The spin of four strongly repelling electrons on a seven-site cluster with 17 bonds

The seven sites have one orbital each, and the 17 bonds are 1–2–…–7, 1–3, 1–5, 1–6, 2–5, 2–6, 3–5, 3–6, 3–7, 4–6, 4–7 and 5–7. The Hamiltonian is H = −Σ tᵢⱼhᵢⱼ + U Σ nᵢ↑nᵢ↓, where hᵢⱼ = Σσ (c†ᵢσ cⱼσ + h.c.) hops along a bond. The hopping tᵢⱼ is 2 on 3–5, 3–6 and 5–6, and 1 on the other bonds.

This finite Hubbard model holds four electrons, and E(S) is its lowest energy with total spin S. Which spin does the ground state have at large U, and from which U on can that be proved?

Each U that suffices for the proof is rounded up, as are bounds marked ≤. Ratios come from the printed numbers.

The one-electron levels are −6.2749, −1, 1 (twice), 1.2749 and 2 (twice). The fully polarized state fills the lowest four, for an energy of −5.2749 at any U. Let T be the hopping, P project on states with no doubly occupied site, and Q = 1 − P. At U = ∞ only PTP is left.

S | multiplets in P | in Q | lowest of T | lowest of PTP
0 | 70 | 126 | −14.5498 | −9.1417
1 | 105 | 105 | −12.5498 | −8.4916
2 | 35 | 0 | −5.2749 | −5.2749

The singlet wins at U = ∞, and since that state feels no repulsion, its energy E* ≈ −9.1417 is an upper bound at every U. For another spin, let γ be the height of PTP above E*, and κ the depth of T below E*, so that Q(H − E*)Q ≥ U − κ. With B = QTP, the Schur complement shows that this spin lies above E* once U > κ + ‖B(PTP − E*)⁻¹B†‖, and more crudely once U > κ + ‖B‖²/γ. For S = 1 the crude value is about 3.4081 + 44.15/0.6501. Keeping all of QHQ gives the exact U at which the spin passes E*. Each value is rounded up and verified (0.04 s in all), and covers every larger U. S = 2 has no states in Q, and stays above E*.

S | κ | γ | ‖B‖² | U that suffices: crude | with the resolvent | with all of QHQ
1 | 3.4081 | 0.6501 | 44.15 | 71.4 | 61.4 | 50.6

So the ground state is a singlet for every U ≥ 50.6. The crude test asks for 1.41 times that, and the resolvent for 1.21 times. The singlet's own energy is lower at finite U, and an upper bound found at one U holds for all smaller U. Using it in place of E* extends the proof a step at a time.

from U | E(0) ≤ | first other spin to reach it | proved down to U
50.6 | −9.9031 | 1 | 19.1
19.1 | −10.8172 | 1 | 8.08
8.08 | −11.9635 | 1 | 1.97
1.97 | −13.5825 | none | 0

Together these prove S = 0 for all U ≥ 0. Uncertified values of E(S) − E*, for the spins that depend on U, are:

U | S = 0 | S = 1
2 | −4.429 | −2.813
5 | −3.464 | −2.153
10 | −2.526 | −1.445
20 | −1.621 | −0.716
50 | −0.769 | −0.006
100 | −0.408 | 0.301
200 | −0.210 | 0.470

Other electron numbers N < 7 go the same way. Near ties at U = ∞ are left undecided.

N | E* | other S | κ | γ | ‖B‖² | U with the resolvent | with all of QHQ
2 | −9.8633 (S = 0) | 1 | −2.5884 | 2.5884 | 0.00 | 0 | 0
3 | −10.0278 (S = 1/2) | 3/2 | −3.7529 | 3.7529 | 0.00 | 0 | 0
5 | −6.7466 (S = 1/2) | 3/2 | 4.8032 | 0.0450 | 44.52 | 897 | 886
5 | the same | 5/2 | −2.7466 | 2.7466 | 0.00 | 0 | 0
6 | −4.000 (S = 0, 1 or 2, within 0.01) | – | – | – | – | – | –